Raising a lower bound for paired electrons, a few operators at a time: 12 electrons in 9 orbitals of thioformamide with its H4–N–C–S dihedral at 60°

Thioformamide (CH₃NS, SMILES NC=S), turned about its N–C bond so that the dihedral H4–N–C–S is 60° (from 0°). Bond lengths in Å: N–C 1.34; C–S 1.63; N–H4 1.01. We keep 12 electrons in 9 localized RHF/def2-SVP orbitals, and freeze the other 20. Filled in the mean field: 1 = σ(N–C), 2 = σ(N–H4), 3 = s(S), 4 = p(N), 5 = π(C–S), 6 = p(S). Empty: 7 = π*(C–S), 8 = σ*(N–H4), 9 = σ*(N–C).

We keep only the states in which every orbital is empty or holds a pair (seniority zero), so that each orbital is a pseudospin. Let b_p remove the pair from orbital p, and n_p = b_p†b_p. Operators on different orbitals commute, b_p b_p = 0 and b_p b_p† = 1 − n_p. Then H = Σ ε_p n_p + Σ_(p<q) [V_pq n_p n_q + K_pq (b_p†b_q + b_q†b_p)], where ε is the energy of a pair, V the repulsion of two pairs and K the exchange integral. It is defined by these rounded values, in millihartree, and any others are zero.
ε1 = −9875, ε2 = −8731, ε3 = −7246, ε4 = −8285, ε5 = −7155, ε6 = −6812, ε7 = −7109, ε8 = −6486, ε9 = −7405
V12 = 1875, V13 = 834, V14 = 2155, V15 = 1249, V16 = 964, V17 = 1697, V18 = 1758, V19 = 2533, V23 = 674, V24 = 2085, V25 = 881, V26 = 763, V27 = 1111, V28 = 2381, V29 = 1815, V34 = 724, V35 = 1411, V36 = 1654, V37 = 1216, V38 = 654, V39 = 882, V45 = 971, V46 = 825, V47 = 1231, V48 = 1944, V49 = 2066, V56 = 1449, V57 = 1345, V58 = 842, V59 = 1303, V67 = 1274, V68 = 735, V69 = 1004, V78 = 1052, V79 = 1744, V89 = 1705
K12 = 21, K14 = 57, K15 = 8, K16 = 3, K17 = 19, K18 = 20, K19 = 164, K24 = 48, K25 = 3, K27 = 11, K28 = 163, K29 = 22, K34 = 2, K35 = 50, K36 = 89, K37 = 38, K39 = 3, K45 = 5, K46 = 1, K47 = 29, K48 = 23, K49 = 28, K56 = 18, K57 = 108, K58 = 1, K59 = 9, K67 = 9, K68 = 1, K69 = 8, K78 = 5, K79 = 30, K89 = 20

E₀ is the lowest energy of this H for 6 pairs. Leaving out states can only raise the energy, so a lower bound for this H is not one for the whole active space. ⟨H⟩ is linear in the moments, the expectation values of normal-ordered products. As H is real, we can take the state to be real, so that a product and its adjoint have the same moment. Minimizing ⟨H⟩ over all values of the moments that meet a chosen set of necessary conditions is a semidefinite program, and gives a lower bound (the moment or sum-of-squares hierarchy, or bootstrap).

The conditions that we impose are:
- Products of occupations have the moments of some probability distribution over determinants with 6 pairs. Any other moment has the box bounds ±0.5.
- The square O†O has ⟨O†O⟩ ≥ 0 for every real combination O of the operators in a chosen basis, so that their moment matrix ⟨A†B⟩ is positive semidefinite. The basis can hold products of b, b† and n on up to two orbitals. The matrix has a block for each change in the number of pairs: b (with nb), b† (with nb†), b†b (with 1, n and nn), bb and b†b†. A moment enters the program when it first appears in H or in a condition, so a larger basis can bring new unknowns. So we test a candidate on the known part of its matrix, leaving out the operators whose products with it are new moments.

This H is small enough to diagonalize, so we do that first. To make a trial state, we take the main kets of the exact lowest state, and optimize and round their amplitudes. This trial state, which we don't normalize, gives an upper bound. Its kets list the orbitals that hold a pair.
ψ = 200|1 2 3 4 5 6⟩ − 34|1 2 3 4 6 7⟩ − 17|1 3 4 5 6 8⟩ − 13|2 3 4 5 6 9⟩ − 5|1 2 3 5 6 7⟩ − 4|1 2 4 5 6 7⟩ − 3|1 2 3 5 6 8⟩ + 3|1 3 4 6 7 8⟩ − 3|1 2 3 5 6 9⟩ − 2|2 3 4 5 6 7⟩ + 2|2 3 4 6 7 9⟩ − |1 3 4 5 6 9⟩ + |3 4 5 6 8 9⟩
Its energy is U ≈ −29635.143, and its correlation energy, counted from its first ket, is 45. The orbitals hold 1.99, 1.99, 2.00, 2.00, 1.94, 2.00, 0.06, 0.01 and 0.01 electrons. By the gap we mean U minus the lower bound, and by a gain or loss a rise or fall of the lower bound. We also use E₀ to judge our progress and decide when to stop.

We start with these operators in the basis:
Block b†: b1†, b2†, b3†, b4†, b5†, b6†, b7†, b8†, b9†
The bound is then −29685.0.

At each step we look for single operators or small groups that would rule out the current minimizer, and shortlist them, mainly by cheap estimates that use ψ. We try each candidate by solving again, and keep the one that raises the bound most per operator. Those that we show or work through are picked afterwards: the winner, and a sample that favours large gains and violations. Choices are made before rounding, and ties or very near ties are broken arbitrarily. Gains, losses and computed bounds follow from the rounded gaps, so a very small gain or loss shows as zero. Moments, matrix entries, weights and other diagnostics are each rounded from unrounded values, so they can disagree in the last digits, or show as zero when small. Numbers are computed in floating point unless they are called proved. Proved bounds are rounded outwards, and the windows between them come from the printed numbers, as do percentages. By the minimizer we mean the optimal moments, taken near their analytic centre if they aren't unique.

In tables, O combines the new operators, and perhaps some already in the basis, so that its square has a negative average at the minimizer.

Steps 1 to 5, showing only what we keep:
step | gap | add | O | ⟨O†O⟩ | in ψ | gain
1 | 49.9 | n9b7† | n9b7† + 0.4 b9† | −0.24 | 0.16 | 24.9
2 | 25.00 | n9b8† | n9b8† + 0.4 b9† | −0.24 | 0.16 | 14.27
3 | 10.73 | n8b7† | n8b7† + 0.4 b8† | −0.24 | 0.17 | 3.50
4 | 7.23 | n7b9† | n9b7† + 0.8 n7b9† | −0.067 | 0.024 | 1.66
5 | 5.57 | n9b1† | n9b1† + 0.1 b9† | −0.0060 | 0.0012 | 1.19

The dual solution is a certificate: it writes ⟨H⟩ as the bound plus nonnegative terms, such as weighted squares. A term's slack is its value in ψ, so the slacks add up to the gap and show where the bound, or ψ, falls short. In a tight certificate, an operator's square can therefore have a large weight only if the operator nearly annihilates ψ. A certificate's split into squares isn't unique, so squares that we quote in different places can come from different splits. If a square averages to −v at the minimizer, forcing it up to zero should raise the bound by about kv²/2, where k is its stiffness. A new operator often gains more than that, since it allows other squares too. One extra solve gives the stiffness of every square: 1/k = gᵀ(∇²Φ)⁻¹g, where g is the gradient of that average with respect to the independent moments, and Φ = −μ Σ log det is the interior-point solver's barrier, summed over the blocks and scalar inequalities, at the central path's point with μ = gap/200.

Step 6. The gap is 4.38. We try 27 candidates, and show 7.
Terms with most slack, taking at most one from each block: the square of n9b8† + 0.88 n9b1† + 0.44 b2† + 0.33 b4† + … with weight 193 has 2.7.
The off-diagonal moments that lower the minimizer's energy most, relative to ψ, are ⟨b8†b9⟩ = −0.07 (0.00 in ψ; coefficient 40 in ⟨H⟩, counting every term with this moment), ⟨b1†b9⟩ = −0.073 (−0.064 in ψ; coefficient 328 in ⟨H⟩) and ⟨b7†b8⟩ = −0.08 (0.00 in ψ; coefficient 10 in ⟨H⟩).
add | lowest eigenvector of the enlarged matrix | eigenvalue −v | eigenvector's square in ψ | k | kv²/2 | gain
b7†b8, b7†b9 | 0.7 b7†b9 + 0.7 b7†b8 | −0.066 | 0.0064 | 4000 | 8.7 | 1.88
b9†b8, n9 | 0.7 n9 + 0.7 b9†b8 | −0.065 | 0.0065 | 4400 | 9.3 | 2.07
b8, b9 | 0.7 b9 + 0.7 b8 | −0.065 | 0.0065 | 4300 | 9.1 | 2.07
n7b2† | 0.7 n7b2† − 0.6 n8b7† + 0.3 b2† + … | −0.0054 | 0.0036 | 17000 | 0.25 | 0.18
n7b8† | 0.8 n8b7† + 0.7 n7b8† + 0.05 b7† + 0.04 b8† + … | −0.070 | 0.024 | 480 | 1.2 | 0.39
n8b9† | 0.7 n9b8† + 0.7 n8b9† + 0.06 n8b7† + 0.05 b8† + … | −0.070 | 0.012 | 3500 | 8.6 | 2.07
b1b9, b8b9 | 0.7 b1b9 − 0.7 b8b9 | −0.0053 | 0.00016 | 200000 | 2.8 | 1.95
We keep n8b9†. The new certificate has n8b9† in the square of n9b8† + 0.79 n8b9† + 0.16 n8b7† − 0.07 n9b7† + …, with weight 20, and its cross terms with n8b9† supply 33 of the coefficient 40 of ⟨b8†b9⟩ in ⟨H⟩.

Step 7. The gap is 2.310. We try 26 candidates, and show 6.
Terms with most slack: the square of b2† + 0.91 b4† + 0.6 b1† + 0.58 n9b7† + … with weight 120 has 0.7.
(a) The minimizer has ⟨n8b2†b7⟩ = 0.0073 (0.000 in ψ; coefficient 0 in ⟨H⟩), ⟨n2⟩ = 0.9925, ⟨n7⟩ = 0.030, ⟨n8⟩ = 0.0075, ⟨n2n7⟩ = 0.0301, ⟨n2n8⟩ = 0, ⟨n7n8⟩ = 0.0003 and ⟨n2n7n8⟩ = 0. For O = n8b7† − 0.7 b2† − 0.6 b7† + 0.6 n2b7†,
⟨O†O⟩ = [⟨n8⟩ − ⟨n7n8⟩] + 0.49[1 − ⟨n2⟩] + 0.36[1 − ⟨n7⟩] + 0.36[⟨n2⟩ − ⟨n2n7⟩] − 1.4⟨n8b2†b7⟩ − 1.2[⟨n8⟩ − ⟨n7n8⟩] + 1.2[⟨n2n8⟩ − ⟨n2n7n8⟩] − 0.72[⟨n2⟩ − ⟨n2n7⟩] = 0.7065 (diagonal) − 0.7118 (cross terms) = −0.0053, against 0.0049 in ψ.
Adding n2b7† would bring in 10 new moments, and give the enlarged matrix the lowest eigenvalue −0.0024, whose eigenvector's square has stiffness 290000, which suggests a gain of 0.84. It gains 0.411.
(b) The minimizer has ⟨b7†b8⟩ = −0.085 (0.00 in ψ; coefficient 10 in ⟨H⟩). For O = n8b7† + 0.9 n7b8†,
⟨O†O⟩ = [⟨n8⟩ − ⟨n7n8⟩] + 0.81[⟨n7⟩ − ⟨n7n8⟩] + 1.8⟨b7†b8⟩ = 0.007 + 0.024 − 0.153 = −0.122, against 0.031 in ψ.
Adding n7b8† would bring in 7 new moments, and give eigenvalue −0.071 and stiffness 700, so we expect 1.8. It gains 0.445.
(c) For O = b8 + 0.9 b7,
⟨O†O⟩ = ⟨n8⟩ + 0.81⟨n7⟩ + 1.8⟨b7†b8⟩ = 0.008 + 0.024 − 0.153 = −0.121, against 0.032 in ψ.
Adding b7 and b8 would give eigenvalue −0.066 and stiffness 740, so we expect 1.6. They gain 0.346.
Gains from other candidates: n7 and b7†b8 → 0.405; b9†b7 and b9†b8 → 0.355; n7b2† → 0.209.
We keep n7b8†.

Step 8. The gap is 1.865. We try 27 candidates, and show 7.
Off the diagonal, the energy is lowered most by ⟨b1†b9⟩ = −0.0675 (−0.0644 in ψ; coefficient 328 in ⟨H⟩), ⟨b7†b9⟩ = −0.012 (0.001 in ψ; coefficient 60 in ⟨H⟩), ⟨b4†b9⟩ = −0.022 (−0.014 in ψ; coefficient 56 in ⟨H⟩) and ⟨b1†b8⟩ = −0.009 (0.000 in ψ; coefficient 40 in ⟨H⟩).
The minimizer has ⟨n7⟩ = 0.0307 (0.0291 in ψ). For A = b5†, B = n7b5† and C = b9†,
⟨A†A⟩ = 1 − ⟨n5⟩ = 0.02860
⟨A†B⟩ = ⟨n7⟩ − ⟨n5n7⟩ = 0.028600, ⟨B†B⟩ = ⟨n7⟩ − ⟨n5n7⟩ = 0.02860
⟨A†C⟩ = ⟨b5†b9⟩ = −0.0109, ⟨B†C⟩ = ⟨n7b5†b9⟩ = 0.0016, ⟨C†C⟩ = 1 − ⟨n9⟩ = 1.00
So O = A − B + 0.01C has ⟨O†O⟩ = −0.00015, against 0.00010 in ψ.
Adding n7b5† would bring in 8 new moments, and give eigenvalue −0.00010 and stiffness 4800000, so we expect 0.024. It gains 0.068.
Other candidates:
add | eigenvector | −v | in ψ | k | kv²/2 | gain
b8†b5, b8†b7, b8†b9 | 0.8 b8†b7 + 0.6 b8†b9 + 0.1 b8†b5 | −0.011 | 0.0033 | 12000 | 0.73 | 0.374
b9†b5, b9†b7, n9 | 0.7 b9†b7 + 0.7 n9 + 0.1 b9†b5 | −0.010 | 0.0036 | 27000 | 1.4 | 0.480
n1b7† | 0.6 n9b7† − 0.6 b7† + 0.6 n1b7† − 0.07 n9b1† + … | −0.000042 | 0.00012 | 41000000 | 0.036 | 0.275
n7b4† | 0.9 b4† − 0.5 n7b4† + … | −0.00047 | 0.000047 | 1600000 | 0.18 | 0.190
n9b5† | 0.8 n9b5† + 0.5 b5† + 0.09 b7† − 0.04 n7b9† + … | −0.00040 | 0.00036 | 110000 | 0.009 | 0.014
b1b9, b4b9, b7b9 | 0.8 b1b9 − 0.6 b7b9 − 0.2 b4b9 | −0.00094 | 0.000055 | 530000 | 0.23 | 0.341
We keep n1b7†. To see why n1b7† and b7† go together, note that n1b7†|1 2 3 4 5 6⟩ = b7†|1 2 3 4 5 6⟩. So this ket of ψ is annihilated by n1b7† − b7†. Its square averages to 0.004 in ψ, against 1.0 for n1b7† alone. The new certificate has n1b7† in the square of b1† + 0.91 b7† − 0.91 n9b7† − 0.9 n1b7† + …, with weight 631.

Step 9. The gap is 1.590. We try 27 candidates, and show 8.
Terms with most slack: the square of n9b1† + 0.76 b2† + 0.63 b4† + 0.59 b1† + … with weight 374 has 0.55.
The minimizer has ⟨b4†b9⟩ = −0.022 (−0.014 in ψ; coefficient 56 in ⟨H⟩) and ⟨n4n9⟩ = 0.00446 (0.00420 in ψ). For A = n9b4† and B = b9†,
⟨A†A⟩ = ⟨n9⟩ − ⟨n4n9⟩ = 0.00001
⟨A†B⟩ = ⟨b4†b9⟩ = −0.022, ⟨B†B⟩ = 1 − ⟨n9⟩ = 1.00
So O = A + 0.02B has ⟨O†O⟩ = −0.00047, against 0.000038 in ψ.
Adding n9b4† would bring in 7 new moments, and give eigenvalue −0.00074 and stiffness 260000, so we expect 0.071. It gains 0.070.
Other candidates:
add | eigenvector | −v | in ψ | k | kv²/2 | gain
b9†b1, b9†b8, n9 | 0.9 n9 + 0.5 b9†b8 + 0.06 b9†b1 | −0.0030 | 0.0025 | 96000 | 0.43 | 0.150
b2, b8, b9 | 0.8 b8 + 0.6 b9 + 0.08 b2 | −0.0041 | 0.0018 | 67000 | 0.56 | 0.165
n1b9† | 0.5 n1b9† − 0.5 b9† − 0.5 n9b7† − 0.3 b7† + … | −0.0069 | 0.0047 | 6800 | 0.16 | 0.213
n7b2† | 0.8 b2† − 0.5 n7b2† + 0.07 b8† − 0.04 n7b8† + … | −0.0041 | 0.00003 | 13000 | 0.11 | 0.037
n7b4† | 0.9 b4† − 0.5 n7b4† + … | −0.00045 | 0.000043 | 1600000 | 0.16 | 0.171
b1b9, b4b9 | b1b9 − 0.3 b4b9 | −0.00041 | 0.000049 | 1200000 | 0.10 | 0.108
b1†b7†, b1†b9†, b7†b9† | 0.7 b1†b7† + 0.7 b1†b9† + 0.05 b7†b9† | −0.010 | <0.0001 | 7600 | 0.38 | 0.283
We keep n1b9†. The new certificate has n1b9† in the square of b1† − 0.61 n9b7† − 0.56 n9b1† + 0.27 n1b9† + …, with weight 1165, and its cross terms with n1b9† supply 278 of the coefficient 328 of ⟨b1†b9⟩ in ⟨H⟩.

Step 10. The gap is 1.377. We try 27 candidates, and show 10.
Off the diagonal, the energy is lowered most by ⟨b1†b9⟩ = −0.0660 (−0.0644 in ψ; coefficient 328 in ⟨H⟩), ⟨b4†b9⟩ = −0.022 (−0.014 in ψ; coefficient 56 in ⟨H⟩) and ⟨b1†b8⟩ = −0.009 (0.000 in ψ; coefficient 40 in ⟨H⟩).
The minimizer has ⟨n2n7⟩ = 0.0231 (0.029 in ψ), ⟨n2⟩ = 0.9925, ⟨n7⟩ = 0.0298, ⟨n8⟩ = 0.01, ⟨b2†b8⟩ = −0.085 and ⟨n7b2†b8⟩ = −0.002. For O = b2† − 0.6 n7b2† + 0.1 b8†,
⟨O†O⟩ = [1 − ⟨n2⟩] + 0.36[⟨n7⟩ − ⟨n2n7⟩] + 0.01[1 − ⟨n8⟩] − 1.2[⟨n7⟩ − ⟨n2n7⟩] + 0.2⟨b2†b8⟩ − 0.12⟨n7b2†b8⟩ = 0.0075 + 0.0024 + 0.0099 − 0.0080 − 0.0170 + 0.0002 = −0.0050, against 0.00037 in ψ.
Adding n7b2† would bring in 9 new moments, and give eigenvalue −0.0040 and stiffness 17000, so we expect 0.14. It gains 0.057.
Other candidates:
add | eigenvector | −v | in ψ | k | kv²/2 | gain
b7†b2, b7†b8, n1n7 | b7†b8 + 0.1 n1n7 + 0.08 b7†b2 | −0.0069 | 0.00077 | 18000 | 0.43 | 0.141
b2, b8, b9 | 0.8 b8 + 0.6 b9 + 0.07 b2 | −0.0046 | 0.0019 | 65000 | 0.69 | 0.185
b2, b8, n1b9 | 0.7 n1b9 + 0.7 b8 + 0.07 b2 | −0.0064 | 0.00045 | 50000 | 1.0 | 0.200
n1b5†, n8b5† | 0.7 n1b5† + 0.5 b5† − 0.5 n8b5† + 0.2 b7† + … | −0.0082 | 0.00036 | 3100 | 0.10 | 0.048
n1b8† | 0.7 n9b8† + 0.5 n8b9† + 0.4 n1b8† − 0.4 b8† + … | −0.0016 | 0.0025 | 220000 | 0.28 | 0.134
n8b1† | 0.8 n8b1† + 0.5 b1† + 0.1 n9b1† + 0.04 n8b9† + … | −0.00019 | 0.00017 | 48000 | 0.001 | 0.011
n7b4† | 0.9 b4† − 0.5 n7b4† + … | −0.00043 | 0.000044 | 1600000 | 0.15 | 0.146
n9b5† | 0.8 b5† − 0.5 n9b5† + 0.1 b7† − 0.05 n9b7† + … | −0.0013 | 0.00003 | 22000 | 0.019 | 0.004
b1b8, b1b9 | 0.9 b1b9 + 0.5 b1b8 | −0.0030 | 0.0024 | 100000 | 0.45 | 0.147
We keep n7b4†. The new certificate has n7b4† in the square of n7b4† − 0.56 b4† + …, with weight 2452.

Step 11. The gap is 1.231. We try 25 candidates, and show 7.
The minimizer has ⟨n7n8⟩ = 0.007 (0.000 in ψ). For A = b7†b8, B = b7†b2 and C = n1n7,
⟨A†A⟩ = ⟨n8⟩ − ⟨n7n8⟩ = 0.0010
⟨A†B⟩ = ⟨b2†b8⟩ − ⟨n7b2†b8⟩ = −0.083, ⟨B†B⟩ = ⟨n2⟩ − ⟨n2n7⟩ = 0.97
⟨A†C⟩ = ⟨n1b7†b8⟩ = −0.004, ⟨B†C⟩ = ⟨n1b2†b7⟩ = 0.00, ⟨C†C⟩ = ⟨n1n7⟩ = 0.03
So O = A + 0.1B + 0.1C has ⟨O†O⟩ = −0.0064, against 0.00080 in ψ.
Adding b7†b2, b7†b8 and n1n7 would give eigenvalue −0.0068 and stiffness 19000, so we expect 0.44. They gain 0.128.
Other candidates:
add | eigenvector | −v | in ψ | k | kv²/2 | gain
b2, b8, n1b9 | 0.7 n1b9 + 0.7 b8 + 0.07 b2 | −0.0063 | 0.00045 | 49000 | 1.0 | 0.191
n1b5†, n8b5† | 0.6 n1b5† + 0.5 b5† − 0.5 n8b5† + 0.2 b7† + … | −0.0076 | 0.00035 | 3000 | 0.087 | 0.040
n1b8† | 0.7 n9b8† + 0.5 n8b9† + 0.4 n1b8† − 0.4 b8† + … | −0.0016 | 0.0026 | 240000 | 0.31 | 0.117
n7b2† | 0.8 b2† − 0.5 n7b2† + 0.07 b8† − 0.04 n7b8† + … | −0.0040 | 0.00003 | 16000 | 0.13 | 0.050
n8b3† | 0.9 b3† − 0.5 n8b3† + … | −0.00022 | 0.000004 | 2500000 | 0.061 | 0.007
n9b5† | 0.8 b5† − 0.5 n9b5† + 0.1 b7† − 0.06 n9b7† + … | −0.00091 | 0.000030 | 21000 | 0.009 | 0.002
We keep n1b8†. Note that n1b8†|1 2 3 4 5 6⟩ = b8†|1 2 3 4 5 6⟩. So this ket of ψ is annihilated by n1b8† − b8†. Its square averages to 0.004 in ψ, against 1.0 for n1b8† alone. The new certificate has n1b8† in the square of n9b1† − 0.81 b1† + 0.51 n9b8† − 0.47 b8† + 0.46 n1b8† + …, with weight 218.

Step 12. The gap is 1.114. We try 27 candidates, and show 7.
Terms with most slack: the square of n9b1† − 0.69 b1† + 0.61 b2† + 0.43 n1b7† + … with weight 743 has 0.40.
The minimizer has ⟨b5†b9⟩ = −0.012 (0.000 in ψ; coefficient 18 in ⟨H⟩) and ⟨n7⟩ = 0.02936 (0.02912 in ψ). For A = b5†, B = n7b5† and C = b9†,
⟨A†A⟩ = 1 − ⟨n5⟩ = 0.02800
⟨A†B⟩ = ⟨n7⟩ − ⟨n5n7⟩ = 0.028000, ⟨B†B⟩ = ⟨n7⟩ − ⟨n5n7⟩ = 0.02800
⟨A†C⟩ = ⟨b5†b9⟩ = −0.0121, ⟨B†C⟩ = ⟨n7b5†b9⟩ = 0.0003, ⟨C†C⟩ = 1 − ⟨n9⟩ = 1.00
So O = A − B + 0.01C has ⟨O†O⟩ = −0.00015, against 0.00010 in ψ.
Adding n7b5† would bring in 9 new moments, and give eigenvalue −0.00010 and stiffness 4900000, so we expect 0.025. It gains 0.061.
Other candidates:
add | eigenvector | −v | in ψ | k | kv²/2 | gain
b7†b2, n7, b7†b8 | b7†b8 + 0.1 n7 + 0.08 b7†b2 | −0.0067 | 0.00082 | 22000 | 0.49 | 0.129
b7†b2, b7†b8, n1n7 | b7†b8 + 0.1 n1n7 + 0.08 b7†b2 | −0.0068 | 0.00090 | 28000 | 0.65 | 0.138
n7b2† | 0.8 b2† − 0.5 n7b2† + 0.07 b8† − 0.04 n7b8† + … | −0.0038 | 0.00003 | 21000 | 0.15 | 0.054
n9b5† | 0.8 n9b5† + 0.5 b5† + 0.1 n9b7† + 0.09 b7† + … | −0.00044 | 0.00032 | 3800 | <0.001 | 0.001
n7b6† | 0.9 b6† − 0.5 n7b6† + … | −0.000080 | 0.00010 | 8000000 | 0.026 | 0.054
b2†b7†, b7†b8† | b2†b7† + 0.08 b7†b8† | −0.0061 | 0.00003 | 7900 | 0.15 | 0.051
We keep n7b5†. The new certificate has n7b5† in the square of n7b5† − 0.72 b5† − 0.13 n7b4† + 0.05 b7† + …, with weight 2178, and its cross terms with n7b5† supply 199 of the coefficient 216 of ⟨b5†b7⟩ in ⟨H⟩.

Step 13. The gap is 1.053. We try 27 candidates, and show 10.
add | eigenvector | −v | in ψ | k | kv²/2 | gain
b7†b2, b7†b8, n1n7 | b7†b8 + 0.1 n1n7 + 0.08 b7†b2 | −0.0068 | 0.00086 | 28000 | 0.65 | 0.139
n7b1† | 0.7 n7b1† + 0.7 n9b1† + 0.1 b1† + 0.05 n7b9† + … | −0.00013 | 0.000021 | 3400 | <0.001 | 0.059
n7b2† | 0.8 b2† − 0.5 n7b2† + 0.07 b8† − 0.04 n7b8† + … | −0.0039 | 0.00003 | 21000 | 0.16 | 0.058
n7b2†, n8b2† | 0.6 n7b2† − 0.6 b2† − 0.6 n8b2† − 0.1 b8† + … | −0.0061 | 0.00002 | 8200 | 0.15 | 0.115
n9b2† | 0.8 n9b2† + 0.5 b2† + 0.07 n9b8† + 0.04 b8† + … | −0.00022 | 0.000076 | 20000 | <0.001 | 0.002
n8b5† | 0.6 n8b5† − 0.6 b5† − 0.6 n7b5† − 0.2 b7† + … | −0.0057 | 0.00010 | 8000 | 0.13 | 0.049
n9b5† | 0.8 n9b5† + 0.4 b5† + 0.4 n7b5† + 0.1 b7† + … | −0.00024 | 0.000073 | 2500 | <0.001 | 0.000
n8b6† | 0.9 b6† − 0.5 n8b6† + … | −0.00011 | 0.00013 | 5700000 | 0.034 | 0.002
b1b2, b1b8, b1b9 | 0.7 b1b8 + 0.7 b1b9 + 0.07 b1b2 | −0.0026 | 0.00045 | 71000 | 0.24 | 0.076
b2†b7†, b7†b8† | b2†b7† + 0.08 b7†b8† | −0.0062 | 0.00003 | 8100 | 0.16 | 0.055
We keep n7b1†.

Step 14. The gap is 0.994. We try 25 candidates, and show 10.
(a) The minimizer has ⟨n6n9⟩ = 0.00472 (0.00441 in ψ) and ⟨n1b6†b9⟩ = −0.012 (0.000 in ψ; coefficient 0 in ⟨H⟩). For A = n9b6† and B = n1b9†,
⟨A†A⟩ = ⟨n9⟩ − ⟨n6n9⟩ = 0
⟨A†B⟩ = ⟨n1b6†b9⟩ = −0.0115, ⟨B†B⟩ = ⟨n1⟩ − ⟨n1n9⟩ = 1.00
So O = A + 0.01B has ⟨O†O⟩ = −0.00013, against 0.00010 in ψ.
Adding n9b6† would bring in 11 new moments, and give eigenvalue −0.00022 and stiffness 960000, so we expect 0.023. It gains 0.003.
(b) The minimizer has ⟨n1b7†b9⟩ = −0.0035 (0.000 in ψ; coefficient 0 in ⟨H⟩), ⟨n1n5⟩ = 0.97, ⟨n1n7⟩ = 0.029, ⟨n1n9⟩ = 0.0004, ⟨n1b5†b7⟩ = −0.164 and ⟨n1b5†b9⟩ = −0.005. For O = b1b9 + 0.9 b1b7 + 0.16 b1b5,
⟨O†O⟩ = ⟨n1n9⟩ + 0.81⟨n1n7⟩ + 0.0256⟨n1n5⟩ + 1.8⟨n1b7†b9⟩ + 0.32⟨n1b5†b9⟩ + 0.288⟨n1b5†b7⟩ = 0.0004 + 0.0235 + 0.0248 − 0.0063 − 0.0016 − 0.0472 = −0.0064, against 0.0018 in ψ.
Adding b1b5, b1b7 and b1b9 would give eigenvalue −0.0035 and stiffness 38000, so we expect 0.23. They gain 0.136.
(c) The minimizer has ⟨n7n8⟩ = 0.007 (0.000 in ψ). For A = n8b2†, B = n7b2† and C = b8†,
⟨A†A⟩ = ⟨n8⟩ − ⟨n2n8⟩ = 0.0074
⟨A†B⟩ = ⟨n7n8⟩ − ⟨n2n7n8⟩ = 0.0065, ⟨B†B⟩ = ⟨n7⟩ − ⟨n2n7⟩ = 0.007
⟨A†C⟩ = ⟨b2†b8⟩ = −0.085, ⟨B†C⟩ = ⟨n7b2†b8⟩ = −0.002, ⟨C†C⟩ = 1 − ⟨n8⟩ = 0.99
So O = A − 0.6B + 0.1C has ⟨O†O⟩ = −0.0047, against 0.00035 in ψ.
Adding n7b2† and n8b2† would bring in 19 new moments, and give eigenvalue −0.0061 and stiffness 7800, so we expect 0.15. They gain 0.113, and separately they gain 0.055 and 0.027.
Gains from other candidates: b7†b2, n7 and b7†b8 → 0.129; b7†b2, b7†b8 and n1n7 → 0.134; b8†b5, b8†b7 and n8 → 0.109; n7b2† → 0.055; n9b2† → 0.001; n8b5† → 0.049; b2†b7† and b7†b8† → 0.052.
We keep n7b2† and n8b2†. The new certificate has n8b2† in the square of n8b2† − 0.62 b2† + 0.08 n7b2† + 0.013 b8† + …, with weight 2911, and its cross terms with n8b2† supply 73 of the coefficient 326 of ⟨b2†b8⟩ in ⟨H⟩.

Step 15. The gap is 0.881. We try 22 candidates, and show 10.
(a) The minimizer has ⟨b1†b6⟩ = 0.0008 (0.0000 in ψ; coefficient 6 in ⟨H⟩). For A = b6†, B = n7b6† and C = b1†,
⟨A†A⟩ = 1 − ⟨n6⟩ = 0.00017
⟨A†B⟩ = ⟨n7⟩ − ⟨n6n7⟩ = 0.00017, ⟨B†B⟩ = ⟨n7⟩ − ⟨n6n7⟩ = 0.00017
⟨A†C⟩ = ⟨b1†b6⟩ = 0.00082, ⟨B†C⟩ = ⟨n7b1†b6⟩ = 0.00008, ⟨C†C⟩ = 1 − ⟨n1⟩ = 0.0045
So O = A − 0.6B − 0.2C has ⟨O†O⟩ = −0.00010, against 0.00017 in ψ.
Adding n7b6† would bring in 7 new moments, and give eigenvalue −0.000080 and stiffness 7800000, so we expect 0.025. It gains 0.055.
(b) The minimizer has ⟨n8b2†b7⟩ = 0.0012 (0.0000 in ψ; coefficient 0 in ⟨H⟩). For A = n7b2†, B = n8b7†, C = b7† and D = n2b7†,
⟨A†A⟩ = ⟨n7⟩ − ⟨n2n7⟩ = 0.0002
⟨A†B⟩ = ⟨n8b2†b7⟩ = 0.00119, ⟨B†B⟩ = ⟨n8⟩ − ⟨n7n8⟩ = 0.0071
⟨A†C⟩ = ⟨b2†b7⟩ = −0.00289, ⟨B†C⟩ = ⟨n8⟩ − ⟨n7n8⟩ = 0.0071, ⟨C†C⟩ = 1 − ⟨n7⟩ = 0.9708
⟨A†D⟩ = ⟨b2†b7⟩ = −0.00289, ⟨B†D⟩ = ⟨n2n8⟩ − ⟨n2n7n8⟩ = 0.0001, ⟨C†D⟩ = ⟨n2⟩ − ⟨n2n7⟩ = 0.9637, ⟨D†D⟩ = ⟨n2⟩ − ⟨n2n7⟩ = 0.9637
So O = A − 0.7B + 0.6C − 0.6D has ⟨O†O⟩ = −0.0013, against 0.00040 in ψ.
Adding n2b7† would bring in 12 new moments, and give eigenvalue −0.00064 and stiffness 700000, so we expect 0.14. It gains 0.066.
Gains from other candidates: b7†b5, b7†b8 and n1n7 → 0.071; b5, b7 and n1b8 → 0.070; n1b5, n1b7 and n1b8 → 0.071; n8b3† → 0.002; n8b4† → 0.002; n8b5† → 0.008; b1b5, b1b7 and b1b8 → 0.071; b2b8 and b7b8 → 0.065.
We keep n2b7†. The new certificate has n2b7† in the square of b2† − 0.58 n8b2† − 0.27 n7b2† − 0.14 n2b7† + …, with weight 1683.

Step 16. The gap is 0.815. We try 28 candidates, and show 12.
Terms with most slack: the square of b1† − 0.83 n9b1† − 0.49 n7b1† − 0.45 n9b7† + … with weight 825 has 0.30.
(a) The minimizer has ⟨n1b7†b9⟩ = −0.0035 (0.000 in ψ; coefficient 0 in ⟨H⟩), ⟨n1n5⟩ = 0.97, ⟨n1n7⟩ = 0.029, ⟨n1n9⟩ = 0.0004, ⟨n1b5†b7⟩ = −0.164 and ⟨n1b5†b9⟩ = −0.005. For O = b1b9 + 0.9 b1b7 + 0.16 b1b5,
⟨O†O⟩ = ⟨n1n9⟩ + 0.81⟨n1n7⟩ + 0.0256⟨n1n5⟩ + 1.8⟨n1b7†b9⟩ + 0.32⟨n1b5†b9⟩ + 0.288⟨n1b5†b7⟩ = 0.0004 + 0.0235 + 0.0248 − 0.0063 − 0.0016 − 0.0472 = −0.0064, against 0.0018 in ψ.
Adding b1b5, b1b7 and b1b9 would give eigenvalue −0.0035 and stiffness 35000, so we expect 0.21. They gain 0.139.
(b) The minimizer has ⟨b1†b6⟩ = 0.0008 (0.0000 in ψ; coefficient 6 in ⟨H⟩). For A = b6†, B = n7b6† and C = b1†,
⟨A†A⟩ = 1 − ⟨n6⟩ = 0.00017
⟨A†B⟩ = ⟨n7⟩ − ⟨n6n7⟩ = 0.00017, ⟨B†B⟩ = ⟨n7⟩ − ⟨n6n7⟩ = 0.00017
⟨A†C⟩ = ⟨b1†b6⟩ = 0.00082, ⟨B†C⟩ = ⟨n7b1†b6⟩ = 0.00008, ⟨C†C⟩ = 1 − ⟨n1⟩ = 0.0045
So O = A − 0.6B − 0.2C has ⟨O†O⟩ = −0.00010, against 0.00017 in ψ.
Adding n7b6† would bring in 7 new moments, and give eigenvalue −0.000079 and stiffness 7700000, so we expect 0.024. It gains 0.054.
(c) The minimizer has ⟨n9b7†b8⟩ = 0.0026 (0.0000 in ψ; coefficient 0 in ⟨H⟩), ⟨n7n9⟩ = 0.0001 and ⟨n8n9⟩ = 0.0000. For O = n9b7 − n9b8,
⟨O†O⟩ = ⟨n7n9⟩ + ⟨n8n9⟩ − 2⟨n9b7†b8⟩ = 0.0001 + 0.0000 − 0.0052 = −0.0051, against 0.00012 in ψ.
Adding n9b7 and n9b8 would give eigenvalue −0.0025 and stiffness 4300, so we expect 0.013. They gain 0.006.
Gains from other candidates: b5, b7 and n1b9 → 0.138; b7, n1b5 and n1b9 → 0.138; n2b3† → 0.002; n2b5† → 0.003; n2b8† → 0.011; n2b9† → 0.008; n9b2† → 0.007; n4b5† → 0.003; b1†b7†, b1†b9† and b7†b9† → 0.060.
We keep n7b6†. The new certificate has n7b6† in the square of n7b6† − 0.74 b6† + 0.003 b7† + …, with weight 2498, and its cross terms with n7b6† supply 13 of the coefficient 18 of ⟨b6†b7⟩ in ⟨H⟩.

Step 17. The gap is 0.761. We try 28 candidates, and show 10.
Off the diagonal, the energy is lowered most by ⟨b1†b9⟩ = −0.0656 (−0.0644 in ψ; coefficient 328 in ⟨H⟩), ⟨b7†b9⟩ = −0.004 (0.001 in ψ; coefficient 60 in ⟨H⟩) and ⟨b1†b8⟩ = −0.007 (0.000 in ψ; coefficient 40 in ⟨H⟩).
add | eigenvector | −v | in ψ | k | kv²/2 | gain
b2, b8, n1b9 | 0.7 b8 + 0.7 n1b9 + 0.07 b2 | −0.0021 | 0.00044 | 78000 | 0.17 | 0.061
n1b2† | 0.7 n1b2† + 0.4 b7† − 0.4 n2b7† − 0.4 n8b7† + … | −0.00012 | 0.000092 | 860000 | 0.006 | 0.006
n2b3† | 0.9 n2b3† + 0.5 b3† + … | −0.00033 | 0.000006 | 740000 | 0.040 | 0.003
n2b5† | 0.6 n2b5† − 0.6 b5† − 0.6 n7b5† − 0.2 b7† + … | −0.00019 | 0.000008 | 990000 | 0.018 | 0.004
n2b8† | 0.7 n2b8† − 0.5 b8† + 0.2 n9b7† − 0.2 n9b8† + … | −0.0012 | 0.0012 | 8000 | 0.006 | 0.012
n8b3† | 0.9 b3† − 0.5 n8b3† + … | −0.00013 | 0.000004 | 4400000 | 0.037 | 0.003
b1b2, b1b8, b1b9 | 0.7 b1b8 + 0.7 b1b9 + 0.07 b1b2 | −0.0021 | 0.00044 | 70000 | 0.15 | 0.061
b1b5, b1b7, b1b9 | 0.7 b1b9 + 0.7 b1b7 + 0.1 b1b5 | −0.0035 | 0.00095 | 35000 | 0.21 | 0.142
b7b9, b8b9 | 0.7 b8b9 − 0.7 b7b9 | −0.0025 | 0.00006 | 4300 | 0.013 | 0.006
b1†b7†, b1†b9†, b7†b9† | 0.7 b1†b9† + 0.7 b1†b7† + 0.05 b7†b9† | −0.0013 | <0.00001 | 190000 | 0.16 | 0.060
We keep b1b5, b1b7 and b1b9. The new certificate has b1b5 in the square of b1b9 + 0.25 b1b7 + 0.04 b1b5, with weight 108.

Step 18. The gap is 0.619. We try 30 candidates, and show 8.
add | eigenvector | −v | in ψ | k | kv²/2 | gain
b3†b2, b7†b2 | b3†b2 + 0.019 b7†b2 | −0.00020 | 0.000002 | 1500000 | 0.030 | 0.003
n1b2, n1b8, n1b9 | 0.8 n1b9 + 0.7 n1b8 + 0.06 n1b2 | −0.0014 | 0.00044 | 95000 | 0.093 | 0.046
n2b5† | 0.6 n2b5† − 0.6 b5† − 0.6 n7b5† − 0.2 b7† + … | −0.00019 | 0.000008 | 900000 | 0.016 | 0.003
n8b3† | 0.9 b3† − 0.5 n8b3† + … | −0.00013 | 0.000004 | 3700000 | 0.031 | 0.003
n8b4† | 0.8 b4† − 0.5 n8b4† − 0.03 n7b4† + … | −0.00017 | 0.000017 | 2600000 | 0.038 | 0.030
b1b8 | 0.8 b1b7 + 0.6 b1b8 + 0.2 b1b9 + 0.1 b1b5 | −0.0045 | 0.0035 | 2700 | 0.027 | 0.057
b7b9, b8b9 | 0.7 b8b9 − 0.7 b7b9 + … | −0.0027 | 0.00006 | 4300 | 0.016 | 0.008
b1†b7†, b1†b9†, b7†b9† | 0.7 b1†b9† + 0.7 b1†b7† + 0.05 b7†b9† | −0.0013 | <0.00001 | 190000 | 0.16 | 0.064
We keep b1b8. The new certificate has b1b8 in the square of b1b9 + 0.2 b1b7 + 0.12 b1b8 + 0.04 b1b5, with weight 134.

Step 19. The gap is 0.562. We try 27 candidates, and show 11.
Terms with most slack: the square of b1† − 0.62 n9b1† − 0.35 n7b1† + 0.25 b9† + … with weight 2377 has 0.18; the square of b1b9 + 0.2 b1b7 + 0.12 b1b8 + 0.04 b1b5 with weight 134 has 0.10.
(a) The minimizer has ⟨n1b4†b9⟩ = −0.0169 (−0.0144 in ψ; coefficient 0 in ⟨H⟩), ⟨n1n4⟩ = 0.99 and ⟨n1n9⟩ = 0.00007. For O = b1b9 + 0.02 b1b4,
⟨O†O⟩ = ⟨n1n9⟩ + 0.0004⟨n1n4⟩ + 0.04⟨n1b4†b9⟩ = 0.00007 + 0.00040 − 0.00068 = −0.00021, against 0.000062 in ψ.
Adding b1b4 would bring in the new moment ⟨n1b4†b5⟩, and give eigenvalue −0.00030 and stiffness 960000, so we expect 0.043. It gains 0.041.
(b) The minimizer has ⟨n1n8⟩ = 0.00758 (0.00736 in ψ) and ⟨b1†b8⟩ = −0.006 (0.000 in ψ; coefficient 40 in ⟨H⟩). For A = n8b1†, B = n8b9† and C = n1b8†,
⟨A†A⟩ = ⟨n8⟩ − ⟨n1n8⟩ = 0.000040
⟨A†B⟩ = ⟨n8b1†b9⟩ = −0.00050, ⟨B†B⟩ = ⟨n8⟩ − ⟨n8n9⟩ = 0.0076
⟨A†C⟩ = ⟨b1†b8⟩ = −0.0064, ⟨B†C⟩ = ⟨n1b8†b9⟩ = −0.001, ⟨C†C⟩ = ⟨n1⟩ − ⟨n1n8⟩ = 0.99
So O = A + 0.07B + 0.006C has ⟨O†O⟩ = −0.000035, against 0.000039 in ψ.
Adding n8b1† would bring in 8 new moments, and give eigenvalue −0.000069 and stiffness 15000, so we expect less than 0.001. It gains 0.001.
Gains from other candidates: b3†b2 and b7†b2 → 0.003; b2, b4 and n1b9 → 0.027; n2b8† → 0.000; n9b2† → 0.001; n8b3† → 0.003; n8b4† → 0.030; b1b2 → 0.016; b7b9 and b8b9 → 0.001; b1†b7†, b1†b9† and b7†b9† → 0.031.
We keep b1b4. Note that b1b9|1 2 3 5 6 9⟩ = b1b4|1 2 3 4 5 6⟩. These kets have amplitudes −3 and 200 in ψ, so they cancel in b1b9 + 0.015 b1b4. Its square averages to 0.000032 in ψ, against 0.00024 for b1b9 alone. The new certificate has b1b4 in the square of b1b9 + 0.05 b1b8 + 0.016 b1b4 + …, with weight 200.

Step 20. The gap is 0.521. We try 28 candidates, and show 7.
add | eigenvector | −v | in ψ | k | kv²/2 | gain
b1†b4, b1†b5 | 0.7 b1†b4 + 0.7 b1†b5 | −0.31 | 0.004 | 3.8 | 0.18 | 0.042
b4†b1, b5†b1 | 0.7 b4†b1 − 0.7 b5†b1 | −0.31 | 0.010 | 3.7 | 0.18 | 0.043
n1b4† | 0.7 n1b4† − 0.7 b5† − 0.04 b7† − 0.04 n1b7† + … | −0.31 | <0.001 | 3.8 | 0.18 | 0.043
n1b4†, n1b5† | 0.6 n1b4† − 0.6 n1b5† + 0.4 b4† − 0.4 b5† + … | −0.51 | 0.001 | 1.4 | 0.18 | 0.043
n1b4†, n1b5†, n5b4† | 0.6 n1b5† − 0.5 n1b4† − 0.4 b4† − 0.4 n5b4† + … | −0.57 | 0.015 | 1.1 | 0.18 | 0.043
n1b5† | 0.7 b4† − 0.7 n1b5† − 0.04 b7† − 0.04 n1b7† + … | −0.31 | <0.001 | 3.8 | 0.18 | 0.043
b1†b4†, b1†b5† | 0.7 b1†b4† + 0.7 b1†b5† | −0.32 | <0.001 | 3.8 | 0.19 | 0.043
We keep n1b4†.

Step 21. The gap is 0.478. We try 29 candidates, and show 10.
(a) For A = n2b3† and B = n2b7†,
⟨A†A⟩ = ⟨n2⟩ − ⟨n2n3⟩ = 0.00015
⟨A†B⟩ = ⟨n2b3†b7⟩ = −0.0185, ⟨B†B⟩ = ⟨n2⟩ − ⟨n2n7⟩ = 0.96
So O = A + 0.02B has ⟨O†O⟩ = −0.00021, against 0.000002 in ψ.
Adding n2b3† would bring in 21 new moments, and give eigenvalue −0.00034 and stiffness 430000, so we expect 0.025. It gains 0.004.
(b) For A = b3†b2 and B = b7†b2,
⟨A†A⟩ = ⟨n2⟩ − ⟨n2n3⟩ = 0.00015
⟨A†B⟩ = ⟨n2b3†b7⟩ = −0.0185, ⟨B†B⟩ = ⟨n2⟩ − ⟨n2n7⟩ = 0.96
So O = A + 0.02B has ⟨O†O⟩ = −0.00021, against 0.000002 in ψ.
Adding b3†b2 and b7†b2 would give eigenvalue −0.00021 and stiffness 1100000, so we expect 0.024. They gain 0.004.
(c) The minimizer has ⟨n7b8†b9⟩ = 0.0028 (0.0000 in ψ; coefficient 0 in ⟨H⟩), ⟨n7n8⟩ = 0.0002 and ⟨n7n9⟩ = 0.0001. For O = b7b8 − b7b9,
⟨O†O⟩ = ⟨n7n8⟩ + ⟨n7n9⟩ − 2⟨n7b8†b9⟩ = 0.0002 + 0.0001 − 0.0056 = −0.0053, against 0.00031 in ψ.
Adding b7b8 and b7b9 would bring in 6 new moments, and give eigenvalue −0.0026 and stiffness 900, so we expect 0.003. They gain 0.001.
Gains from other candidates: n8b1† → 0.001; n2b9† → 0.002; n9b2† → 0.001; n8b3† → 0.004; n8b5† → 0.005; b1b2 → 0.039; b1†b7†, b1†b9† and b7†b9† → 0.034.
We keep b1b2. Note that b1b8|1 3 4 5 6 8⟩ = b1b2|1 2 3 4 5 6⟩. These kets have amplitudes −17 and 200 in ψ, so they cancel in b1b8 + 0.085 b1b2. Its square averages to 0.00023 in ψ, against 0.0074 for b1b8 alone. The new certificate has b1b2 in the square of b1b8 + 0.31 b1b9 + 0.09 b1b2 + 0.04 b1b7 + …, with weight 141.

With 24 operators added, the bound is −29635.582 and the gap is 0.439. We stop here, because little is left to gain in this way.

To see which of the first 18 choices still matter, we take each out of the final basis in turn:
operators | gain when added | loss if removed now
n9b7† | 24.9 | 0.000
n9b8† | 14.27 | 0.011
n8b7† | 3.50 | 0.007
n7b9† | 1.66 | 0.052
n9b1† | 1.19 | 0.140
n8b9† | 2.07 | 0.039
n7b8† | 0.445 | 0.220
n1b7† | 0.275 | 0.148
n1b9† | 0.213 | 0.559
n7b4† | 0.146 | 0.019
n1b8† | 0.117 | 0.079
n7b5† | 0.061 | 0.007
n7b1† | 0.059 | 0.061
n7b2†, n8b2† | 0.113 | 0.188
n2b7† | 0.066 | 0.000
n7b6† | 0.054 | 0.052
b1b5, b1b7, b1b9 | 0.142 | 0.321
b1b8 | 0.057 | 0.110

The sum-of-squares certificate for the conditions that we chose, rounded to rational numbers and verified in exact arithmetic, proves E₀ ≥ −29635.583. These are some of its main squares:
weight | operator | slack
4725 | n9b1† − 0.53 b1† + 0.15 n1b9† − 0.12 b9† + … | 0.104
3360 | n8b2† − 0.6 b2† + 0.04 n7b2† + 0.03 b8† + … | 0.030
1844 | n7b5† − 0.73 b5† + 0.12 b1† + 0.11 n7b2† + … | 0.008
1798 | n7b4† − 0.56 b4† − 0.06 b5† + 0.06 n7b1† + … | 0.016
1515 | b3† + 0.06 b6† + 0.03 b5† + 0.03 b7† + … | 0.013
142 | b1b8 + 0.09 b1b2 + … | 0.009
Note that n9b1†|2 3 4 5 6 9⟩ = n1b9†|1 2 3 4 5 6⟩. These kets have amplitudes −13 and 200 in ψ, so they cancel in n9b1† + 0.065 n1b9†. Its square averages to 0.000007 in ψ, against 0.0042 for n9b1† alone.

With the trial state, we have proved −29635.583 ≤ E₀ ≤ −29635.143, a window of 0.440, or 1.0% of ψ's correlation energy. Our earlier diagonalization gave E₀ ≈ −29635.445, so the lower bound is off by 0.138 and the upper by 0.302.